Ground-state bootstrap of an anharmonic well in a magnetic field

A spinless particle of unit mass and charge moves in ℝ², with ħ = 1, in a uniform field B = 1 across the plane. H = ½(p − A)² + V, with A = ½B(−y, x) and
  V = 2(x² + y²) − 0.1(x² + y²)² − 3x²y² + 0.25(x² + y²)³ − (x³ − 3xy²).
Bound the ground energy E₀ on both sides.

Bounds, including those on V and trial energies, are rounded outwards (lower ones down, upper ones up). Widths and growth factors come from the printed numbers.

Expanded,
  H = 0.5p_x² + 0.5p_y² − 0.5xp_y + 0.5yp_x + 0.25x⁶ + 0.75x⁴y² + 0.75x²y⁴ + 0.25y⁶ − 0.1x⁴ − 3.2x²y² − 0.1y⁴ − x³ + 3xy² + 2.125x² + 2.125y².
Means are averaged over the symmetry y → −y with complex conjugation. The equations of motion are
  i[H, x] = p_x + 0.5y
  i[H, y] = p_y − 0.5x
  i[H, p_x] = 0.5p_y − 1.5x⁵ − 3x³y² − 1.5xy⁴ + 0.4x³ + 6.4xy² + 3x² − 3y² − 4.25x
  i[H, p_y] = −0.5p_x − 1.5x⁴y − 3x²y³ − 1.5y⁵ + 6.4x²y + 0.4y³ − 6xy − 4.25y
and stationarity gives
  O = y: ⟨p_y⟩ − 0.5⟨x⟩ = 0
  O = p_x: 0.5⟨p_y⟩ − 1.5⟨x⁵⟩ − 3⟨x³y²⟩ − 1.5⟨xy⁴⟩ + 0.4⟨x³⟩ + 6.4⟨xy²⟩ + 3⟨x²⟩ − 3⟨y²⟩ − 4.25⟨x⟩ = 0
  O = xy: ⟨xp_y⟩ + ⟨yp_x⟩ − 0.5⟨x²⟩ + 0.5⟨y²⟩ = 0
  O = xp_x: ⟨p_x²⟩ + 0.5⟨xp_y⟩ + 0.5⟨yp_x⟩ − 1.5⟨x⁶⟩ − 3⟨x⁴y²⟩ − 1.5⟨x²y⁴⟩ + 0.4⟨x⁴⟩ + 6.4⟨x²y²⟩ + 3⟨x³⟩ − 3⟨xy²⟩ − 4.25⟨x²⟩ = 0
  O = yp_y: ⟨p_y²⟩ − 0.5⟨xp_y⟩ − 0.5⟨yp_x⟩ − 1.5⟨x⁴y²⟩ − 3⟨x²y⁴⟩ − 1.5⟨y⁶⟩ + 6.4⟨x²y²⟩ + 0.4⟨y⁴⟩ − 6⟨xy²⟩ − 4.25⟨y²⟩ = 0
No operator lowers the ground energy, so ⟨O†[H, O]⟩ ≥ 0:
  O = x − iy: −⟨xp_y⟩ + ⟨yp_x⟩ + 0.5⟨x²⟩ + 0.5⟨y²⟩ + 1 ≥ 0
  O = p_x + ip_y: −0.5⟨p_x²⟩ − 0.5⟨p_y²⟩ + 1.5⟨x⁵p_y⟩ − 1.5⟨x⁴yp_x⟩ + 3⟨x³y²p_y⟩ − 3⟨x²y³p_x⟩ + 1.5⟨xy⁴p_y⟩ − 1.5⟨y⁵p_x⟩ − 0.4⟨x³p_y⟩ + 6.4⟨x²yp_x⟩ − 6.4⟨xy²p_y⟩ + 0.4⟨y³p_x⟩ − 3⟨x²p_y⟩ − 6⟨xyp_x⟩ + 3⟨y²p_y⟩ + 4.25⟨xp_y⟩ − 4.25⟨yp_x⟩ + 4.5⟨x⁴⟩ + 9⟨x²y²⟩ + 4.5⟨y⁴⟩ − 3.8⟨x²⟩ − 3.8⟨y²⟩ + 4.25 ≥ 0
  O = p_x − ip_y: 0.5⟨p_x²⟩ + 0.5⟨p_y²⟩ − 1.5⟨x⁵p_y⟩ + 1.5⟨x⁴yp_x⟩ − 3⟨x³y²p_y⟩ + 3⟨x²y³p_x⟩ − 1.5⟨xy⁴p_y⟩ + 1.5⟨y⁵p_x⟩ + 0.4⟨x³p_y⟩ − 6.4⟨x²yp_x⟩ + 6.4⟨xy²p_y⟩ − 0.4⟨y³p_x⟩ + 3⟨x²p_y⟩ + 6⟨xyp_x⟩ − 3⟨y²p_y⟩ − 4.25⟨xp_y⟩ + 4.25⟨yp_x⟩ + 4.5⟨x⁴⟩ + 9⟨x²y²⟩ + 4.5⟨y⁴⟩ − 3.8⟨x²⟩ − 3.8⟨y²⟩ + 4.25 ≥ 0
  O = p_x − ix: −⟨p_x²⟩ + 0.5⟨xp_y⟩ − 0.5⟨yp_x⟩ − 1.5⟨x⁶⟩ − 3⟨x⁴y²⟩ − 1.5⟨x²y⁴⟩ + 4.15⟨x⁴⟩ + 10.9⟨x²y²⟩ + 0.75⟨y⁴⟩ + 3⟨x³⟩ − 3⟨xy²⟩ − 4.85⟨x²⟩ − 3.2⟨y²⟩ − 3⟨x⟩ + 2.625 ≥ 0
  O = p_y − iy: −⟨p_y²⟩ + 0.5⟨xp_y⟩ − 0.5⟨yp_x⟩ − 1.5⟨x⁴y²⟩ − 3⟨x²y⁴⟩ − 1.5⟨y⁶⟩ + 0.75⟨x⁴⟩ + 10.9⟨x²y²⟩ + 4.15⟨y⁴⟩ − 6⟨xy²⟩ − 3.2⟨x²⟩ − 4.85⟨y²⟩ + 3⟨x⟩ + 2.625 ≥ 0
Products of x and p are Weyl-ordered.

The lowest Landau level and V ≥ −0.001, which a sum of squares proves, give E₀ ≥ 0.499.

By themselves, squares O†O with O above weight 3 add nothing, since their leading terms can't cancel. They count in the rows that impose both ⟨O†O⟩ ≥ 0 and ⟨O†[H, O]⟩ ≥ 0. The weights are 1 for x and y and 3 for each momentum. The table has the least and greatest ⟨H⟩ that the constraints allow, for all O up to a weight, from exactly checked semidefinite duals. The width between them is relative to E₀ − min V ≈ 1.93.

constraints | free moments | lower | upper | width | seconds
squares only | 27 | 1.77 | none | — | 0.02
both, weight 3 | 27 | 1.77 | 3.04 | 0.66 | 0.07
both, weight 4 | 48 | 1.907 | 2.16 | 0.13 | 0.2
both, weight 5 | 76 | 1.9316 | 1.955 | 0.012 | 0.9
both, weight 6 | 106 | 1.933569 | 1.9347 | 5.9×10⁻⁴ | 4
both, weight 7 | 148 | 1.93361789 | 1.9336281 | 5.3×10⁻⁶ | 14
both, weight 8 | 202 | 1.93361855 | 1.93361863 | 4.1×10⁻⁸ | 53

A trial state with 46 oscillator states a mode gives E₀ ≤ 1.93361858. With constraints left out at weight 5, each bound's distance from the opposite end of the best interval, [1.93361855, 1.93361858], grows by the factor in brackets:

restriction | lower | upper
momenta appear in no product | 1.9241 (×4.7) | 2.84 (×42)
no O above weight 3 mixes variables | 1.889 (×22) | 2.31 (×18)
⟨O†[H, O]⟩ ≥ 0 only to weight 4, stationarity kept | 1.9274 (×3.1) | 2.008 (×3.5)
⟨O†O⟩ only to weight 4 | 1.912 (×11) | 2.12 (×8.7)

With ⟨H⟩ at most the trial state's energy, the constraints bound other means, beside uncertified values.

mean of | certified at weight 5 | an optimum with squares only
L = xp_y − yp_x | [0.0203, 0.0254] | 0.16
x² + y² | [0.540, 0.554] | 0.86
x | [−0.055, −0.042] | −0.19
x² − y² | [−0.0209, −0.0137] | −0.10
(x² + y²)² | [0.586, 0.614] | 1.53

The trial states (x + iy)ᵐ exp(−(x² + y²)/4v) have energies
  m = 0: 0.25/v + 4.25v − 3.8v² + 12v³ ≤ 2.009 at v = 0.24
  m = 1: 0.5/v − 0.5 + 8.5v − 11.4v² + 48v³ ≤ 3.603 at v = 0.22
At B = 0, weight 5 and a trial state put the ground energy in [1.8679, 1.8702], so the diamagnetic shift is in [0.06341, 0.06572]. In other fields, at weight 5:

B | E₀ | ⟨xp_y − yp_x⟩
0.5 | [1.884, 1.908] | [0.0086, 0.0164]
1.5 | [2.008, 2.031] | [0.026, 0.047]
2 | [2.112, 2.134] | [0.034, 0.061]